Quantum energy of a crystal with the kagome structure at T = 1/10

An infinite planar crystal has lattice vectors (2, 0) and (0, 2) along two unit axes at 60°, with A of mass 1 at (0, 0), (1, 0), (0, 1). Each pair along a unit vector n has energy ½κ(n·(u − u′))² in its in-plane displacements, with κ = 1 at distance 1 and κ = 1 at distance √3. With ħ and Boltzmann's constant 1, bound W, the excess of the quantum over the classical mean energy per mode.

Bounds are rounded outwards (lower ones down, upper ones up), and the gaps between them come from the printed numbers.

W is the mean of g = T(y coth y − 1), y = 5√x, over the eigenvalues x = ω² of D, the matrix of force constants. As a sum of 2Tx/(x + ν²) over Matsubara frequencies ν, g(x) has derivatives of alternating sign. Since (a − b)² ≤ 2a² + 2b² for each spring, x is at most twice the highest ω² of one atom with the rest clamped, so x ≤ 8.

Each site has eight springs of 1, so its own block of D has eigenvalues 4, 4 and it adds to tr D² 2×4² + 8×1 = 40.

For k = 0, 1, …, the moments mₖ = ⟨xᵏ⟩ begin 1, 4, 20, 441/4, 640, 3834, 751009/32, 292041/2. The means of (8 − x)xᵏ begin 4, 12, 199/4, 242, 1286, 230495/32.

A Gauss, Radau or Lobatto rule replaces the spectrum by a few weighted nodes with the same moments up to order K, fixing none, one or both ends of x's range as nodes. The others are the roots of a polynomial that is orthogonal under the weight which vanishes at those ends. The rule integrates a Hermite interpolant of g, whose remainder has one sign, so rules with a node at 0 give lower bounds and the others upper bounds.
K = 1: Lobatto gives (1/2) g(0) + (1/2) g(8), so W ≥ 0.657.
   Gauss gives g(4), so W ≤ 0.901.
K = 2: Radau gives (1/5) g(0) + (4/5) g(5), so W ≥ 0.814.
   Radau gives (4/5) g(3) + (1/5) g(8) ≈ 0.613 + 0.263, so W ≤ 0.876.
K = 3: Lobatto gives (55/398) g(0) + 0.7510 g(199/48) + (41/370) g(8) ≈ 0 + 0.689 + 0.146, so W ≥ 0.835.
   Gauss, from the roots of 16x² − 121x + 164, gives 0.4456 g(1.769) + 0.5544 g(5.793) ≈ 0.252 + 0.612, so W ≤ 0.864.
K = 4: Radau, from the roots of 656x² − 5680x + 10319, gives 0.06968 g(0) + 0.47312 g(2.5936) + 0.4572 g(6.065) ≈ 0 + 0.33366 + 0.51726, so W ≥ 0.850.
   Radau, from the roots of 880x² − 5936x + 6863, gives 0.3673 g(1.482) + 0.5869 g(5.264) + 0.04581 g(8) ≈ 0.187 + 0.615 + 0.060, so W ≤ 0.862.
K = 5: Lobatto, from the roots of 6863x² − 54280x + 86632, gives 0.05281 g(0) + 0.4163 g(2.218) + 0.5069 g(5.691) + 0.02398 g(8) ≈ 0 + 0.2684 + 0.5539 + 0.0315, so W ≥ 0.8538.
   Gauss, from the roots of 2876x³ − 31760x² + 97104x − 70295, gives 0.2376 g(1.051) + 0.4038 g(3.694) + 0.35862 g(6.2990) ≈ 0.0980 + 0.3477 + 0.4142, so W ≤ 0.8599.
K = 6: Radau, from the roots of 562360x³ − 7127184x² + 26926960x − 28169391, gives 0.03568 g(0) + 0.318353 g(1.7307) + 0.365804 g(4.4744) + 0.280165 g(6.4686) ≈ 0 + 0.17757 + 0.35031 + 0.32826, so W ≥ 0.8561.
   Radau, from the roots of 1171272x³ − 11704400x² + 31248784x − 19034833, gives 0.18489 g(0.8653) + 0.37425 g(3.133) + 0.42854 g(5.995) + 0.012322 g(8) ≈ 0.0675 + 0.2938 + 0.4818 + 0.0162, so W ≤ 0.8593.

Gaps are relative to the last row's midpoint, W ≈ 0.858, and some odd K are skipped.
K | W ≥ | W ≤ | gap/W
6 | 0.8561 | 0.8593 | 0.37%
7 | 0.8569 | 0.8588 | 0.22%
8 | 0.8574 | 0.8586 | 0.14%
10 | 0.85790 | 0.85832 | 0.049%
12 | 0.85804 | 0.85821 | 0.020%
14 | 0.858099 | 0.858163 | 0.0075%
16 | 0.858121 | 0.858147 | 0.0030%
18 | 0.8581291 | 0.8581391 | 0.0012%
These rules and 18 exact moments took 0.3 s. The Wigner–Kirkwood series begins 10/3 − 250/9 + 4375/12 − 1000000/189 ≈ −4951, with growing terms. At K = 8, knowing only x ≤ 16 gives W ≤ 0.8588, and having no ceiling W ≤ 0.8588, which multiply the gap by 1.2 and 1.2.

The derivatives of √x alternate too, so the K = 18 rules put the zero-point energy per mode at 0.95754 ≤ ⟨ω⟩/2 ≤ 0.95791.